The 4dδ level of AlHe¹⁴⁺ at R = 2 bohr

An electron in ℝ³ has H = −½Δ − 13/r_A − 2/r_B in atomic units, with A and B fixed 2 apart. In ξ = (r_A+r_B)/2 and η = (r_B−r_A)/2, 4dδ has axial angular momentum m = 2, one node in ξ and no node in η. We enclose the 4dδ eigenvalue E.

Bounds are rounded outwards (lower ones down, upper ones up). Gaps and percentages come from the printed numbers, unless stated otherwise.

At R = 0 the level is the 4d state of charge 15, at −225/32. At large R, 4dδ becomes A's n = 4 parabolic state with n₁ = 1, n₂ = 0, at −169/32.

With E = −(1/2)p², 2r_Ar_B(H−E) splits into
X = −∂(ξ²−1)∂ + 4/(ξ²−1) + p²(ξ²−1) − 30ξ on ξ > 1 and Y = −∂(1−η²)∂ + 4/(1−η²) + p²(1−η²) − 22η on |η| < 1.
Let α be X's second eigenvalue, and β Y's lowest. Both grow with p, and they cancel at the p of 4dδ. So any p and λ with α ≥ λ ≥ −β prove E ≥ −(1/2)p², and the reverse inequalities prove the reverse.

For a lower bound take p = 3.49 and λ = −5.1, and put ν = 30/2p = 1500/349 and x = 6.98(ξ−1). Expand in Laguerre functions, f = x e^(−x/2) Σ cₖLₖ⁽²⁾(x), whose squared norms go as the binomials C(k+2,2). X is the diagonal 13.96(k+3/2) − ν(ν−1) − 30, plus D†D with D = x d/dx + x/2 − 1151/349, minus 13.96/(x+13.96). D†D is a sum of squares that link neighbouring k. The last term is −1 plus more squares, since f²x/(x+13.96) is the minimum of (f−d)² + xd²/13.96 over a second series d with coefficients dₖ. Dropping the squares that reach k ≥ 3 can only lower X + 5.1. It leaves a diagonal tail ≥ 22.7 and this form, exact in the proof and rounded here:
−19.13c₀² − 15.52c₁² + 52.71c₂² + (2.298c₀ + 3c₁)² + 3(1.298c₁ + 4c₂)² + (c₀ − d₀)² + 3(c₁ − d₁)² + 6(c₂ − d₂)² + 0.2149(d₀ − d₁)² + 0.8596(d₁ − d₂)².
Gaussian elimination, here and below on the exact form, gives the pivots 1.21 (d₀), −13.7 (c₀), 4.04 (d₁), 2.64 (c₁), 6.51 (d₂), 14.2 (c₂). Each negative one counts an eigenvalue under λ, and with one negative pivot, α ≥ −5.1.

On series Σ (2l+1)uₗPₗ⁽²⁾(η) of associated Legendre functions, Y − 5.1 has the form Σ C(l+2,4)[(2l+1)(l²+l−27.1)uₗ² + 22(l+3)(uₗ−uₗ₊₁)² + 12.1801(l+3)(l+4)(uₗ−uₗ₊₂)²/(2l+3)]. Dropping the squares that reach l ≥ 8 leaves a tail ≥ 44.9 and this symmetric 6×6 band matrix:
l | diagonal | to l+1 | to l+2 | pivot
2 | 56.70 | −110 | −52.20 | 56.7
3 | 525.7 | −660 | −284.2 | 312
4 | 2994 | −2310 | −930.1 | 1090
5 | 12232 | −6160 | −2361 | 3701
6 | 34509 | −13860 | – | 13163
7 | 70842 | – | – | 40673
With no negative pivot, β ≥ 5.1 and E ≥ −(1/2)(3.49)² ≥ −6.10.

For an upper bound keep every square, but set the coefficients with k ≥ 3 or l ≥ 8 to zero, which can only raise α and β. At p = 3.46, λ = −5.3 and ν = 750/173, X + 5.3 gives
−19.40c₀² − 16.68c₁² + 49.68c₂² + (2.335c₀ + 3c₁)² + 3(1.335c₁ + 4c₂)² + 6(0.3353c₂)² + (c₀ − d₀)² + 3(c₁ − d₁)² + 6(c₂ − d₂)² + 0.2168(d₀ − d₁)² + 0.8671(d₁ − d₂)² + 2.168d₂²,
with pivots 1.22 (d₀), −13.8 (c₀), 4.05 (d₁), 1.88 (c₁), 8.62 (d₂), −32.5 (c₂), so α < −5.3. Y − 5.3 gives Σ C(l+2,4)[(2l+1)(l²+l−27.3)uₗ² + 22(l+3)(uₗ−uₗ₊₁)² + 11.9716(l+3)(l+4)(uₗ−uₗ₊₂)²/(2l+3)], which is about −2870 at (u₂, u₃, u₄, u₅, u₆, u₇) = (100, 44, 15, 5, 1, 0). So β < 5.3 and E < −5.98.

Keeping N Laguerre and L Legendre terms, and tuning p, gives these bounds on E. The spreads are the distances between the two bounds on α, and on β, at the true p.
N | L | α spread | β spread | lower | upper | gap/(−E) | time
0 | 0 | – | – | −13.8 | none | – | 7 ms
3 | 2 | 0.005 | 21 | −10.6 | −5.3 | 88% | 8 ms
3 | 4 | 0.005 | 4 | −6.91 | −5.98 | 15% | 7 ms
3 | 6 | 0.005 | 0.08 | −6.047 | −6.031 | 0.27% | 7 ms
3 | 8 | 0.005 | 0.0004 | −6.03341 | −6.03249 | 0.015% | 8 ms
4 | 8 | 2×10⁻⁵ | 0.0004 | −6.032853 | −6.032775 | 0.0013% | 8 ms
4 | 10 | 2×10⁻⁵ | 9×10⁻⁷ | −6.0327830 | −6.0327789 | 6.8×10⁻⁵% | 7 ms
5 | 10 | 4×10⁻⁷ | 9×10⁻⁷ | −6.03278037 | −6.03278014 | 3.8×10⁻⁶% | 9 ms
The first row, with no squares, solves 10p + 15/p − 225/p² = 47. With long cuts but one whole group of squares omitted, the bound is −8.04 without 22(1−η) (33% too low), −7.75 without p²(1−η²) (28% too low), −6.85 without D†D (14% too low) and −6.075 without the differences of the dₖ (0.70% too low).

Uncertified, the eigenfunctions of X and Y for 4dδ have ⟨ξ⟩ = 1.739, ⟨ξ²⟩ = 3.332, ⟨η⟩ = 0.645 and ⟨η²⟩ = 0.456. So ⟨1/r_A⟩ = (1.739 + 0.645)/(3.332 − 0.456) = 0.829, ⟨1/r_B⟩ = (1.739 − 0.645)/(3.332 − 0.456) = 0.380. Their unrounded values give ⟨−½Δ⟩ = 5.50 and, by the virial theorem, dE/dR = 0.27.

Changing B's charge at R = 2, cuts that reach a gap of 0.01% before rounding give:
Z_B | p | N | L | E
0 | 3.3 | 3 | 8 | [−5.2814, −5.2812]
0.5 | 3.3 | 3 | 8 | [−5.4676, −5.4674]
1 | 3.4 | 3 | 8 | [−5.6551, −5.6547]
1.5 | 3.4 | 3 | 8 | [−5.8437, −5.8431]
2 | 3.5 | 4 | 8 | [−6.0329, −6.0327]
2.5 | 3.5 | 4 | 8 | [−6.2235, −6.2234]
3 | 3.6 | 4 | 8 | [−6.4153, −6.4151]